Smearing bounds for an electron gas in three bands

Point charges Z fill space on a rigid background of charge density −3/(4πr_s³), with Coulomb forces, in Hartree units. We bound the ground-state energy per particle, ε, at r_s = 0.5, 4, 6 and 40.

Species | Fixed share | Z | Mass | Statistics
A | 0.6 | 1 | 1 | Fermi, six flavours
B | 0.3 | 1 | 2 | Fermi, six flavours
C | 0.1 | 1 | 3 | Fermi, six flavours

Bounds are rounded outwards (lower ones down, upper ones up) unless marked ≈, and each species' trial energy is rounded up. Gaps come from the printed numbers.

Following Lieb and Narnhofer, smear each charge over a radius R, with a share Q(y) of it within yR. By Newton's theorem that lowers the repulsion, and with the self-energies Z²α/R added the electrostatic energy is positive. Here α = (1 + ∫₀¹Q²/y² dy)/2. The background costs ZβR²/(2r_s³) more, with β = ∫₀¹y² dQ. The best R = r_s∛(Zα/β) bounds the potential energy by −cZ^(5/3)/r_s, where c = (3/2)∛(α²β).

(a) The density ∝ (1 + 2y²)(1 − y²)²/y has Q = 2y² − 2y⁶ + y⁸, so Q²/y² = 4y² − 8y⁶ + 4y⁸ + 4y¹⁰ − 4y¹² + y¹⁴. Then 2α = 1 + 4/3 − 8/7 + 4/9 + 4/11 − 4/13 + 1/15 = 79168/45045, and β = 1 − 3/2 + 4/5 = 3/10. So ∛(α/β) = 1.431 and c ≤ 0.9213.

(b) The density ∝ (1 + 5y)(1 − y⁵)/y² has Q = (21/55)y + (21/22)y² − (7/110)y⁶ − (3/11)y⁷, so Q²/y² = 441/3025 + (441/605)y + (441/484)y² − (147/3025)y⁵ − (399/1210)y⁶ − (63/121)y⁷ + (49/12100)y¹⁰ + (21/605)y¹¹ + (9/121)y¹². Then 2α = 1 + 441/3025 + 441/1210 + 147/484 − 49/6050 − 57/1210 − 63/968 + 49/133100 + 7/2420 + 9/1573 = 235689/138424, and β = 7/55 + 21/44 − 21/440 − 7/33 = 91/264. So ∛(α/β) = 1.352 and c ≤ 0.9448.

(c) The density ∝ y(1 + 3y²)(1 − y³) has Q = (21/23)y⁴ + (42/23)y⁶ − (12/23)y⁷ − (28/23)y⁹, so Q²/y² = (441/529)y⁶ + (1764/529)y⁸ − (504/529)y⁹ + (1764/529)y¹⁰ − (2184/529)y¹¹ + (144/529)y¹² − (2352/529)y¹³ + (672/529)y¹⁴ + (784/529)y¹⁶. Then 2α = 1 + 63/529 + 196/529 − 252/2645 + 1764/5819 − 182/529 + 144/6877 − 168/529 + 224/2645 + 784/8993 = 7900242/6429995, and β = 14/23 + 63/46 − 28/69 − 252/253 = 875/1518. So ∛(α/β) = 1.021 and c ≤ 0.9022.

The uniform ball has α = β = 3/5 and c = 9/10, the best of these. Ideal Fermi seas bound the kinetic energy by (0.6 × 0.37789 + 0.3 × 0.11903 + 0.1 × 0.038148)/r_s² ≈ 0.26626/r_s². From above, fermions take the best of a Fermi sea, a polarized one and a polarized determinant of Gaussians on a bcc lattice. The species are either mixed but independent, or apart in neutral domains, and the table has each one's energy per particle.

r_s | 0.5 | 4 | 6 | 40
ε ≥, (a) | −0.778 | −0.2137 | −0.1462 | −0.02287
ε ≥, (b) | −0.825 | −0.2196 | −0.1501 | −0.02346
ε ≥, (c) | −0.740 | −0.2090 | −0.1430 | −0.02239
ε ≥, uniform balls | −0.735 | −0.2084 | −0.1427 | −0.02234
A mixed | 0.976 (sea) | −0.0437 (polarized) | −0.0464 (polarized) | −0.01429 (crystal)
B mixed | 0.051 (sea) | −0.0778 (crystal) | −0.0605 (crystal) | −0.01269 (crystal)
C mixed | −0.142 (sea) | −0.0697 (crystal) | −0.0506 (crystal) | −0.00931 (crystal)
ε ≤, mixed | 0.587 | −0.0565 | −0.0510 | −0.01331
A apart | 1.490 (sea) | −0.0462 (sea) | −0.0474 (polarized) | −0.01646 (crystal)
B apart | 0.428 (sea) | −0.0915 (crystal) | −0.0776 (crystal) | −0.01819 (crystal)
C apart | 0.073 (sea) | −0.1164 (crystal) | −0.0905 (crystal) | −0.01897 (crystal)
ε ≤, apart | 1.030 | −0.0668 | −0.0607 | −0.01723
best gap/(0.9/r_s) | 73% | 63% | 55% | 23%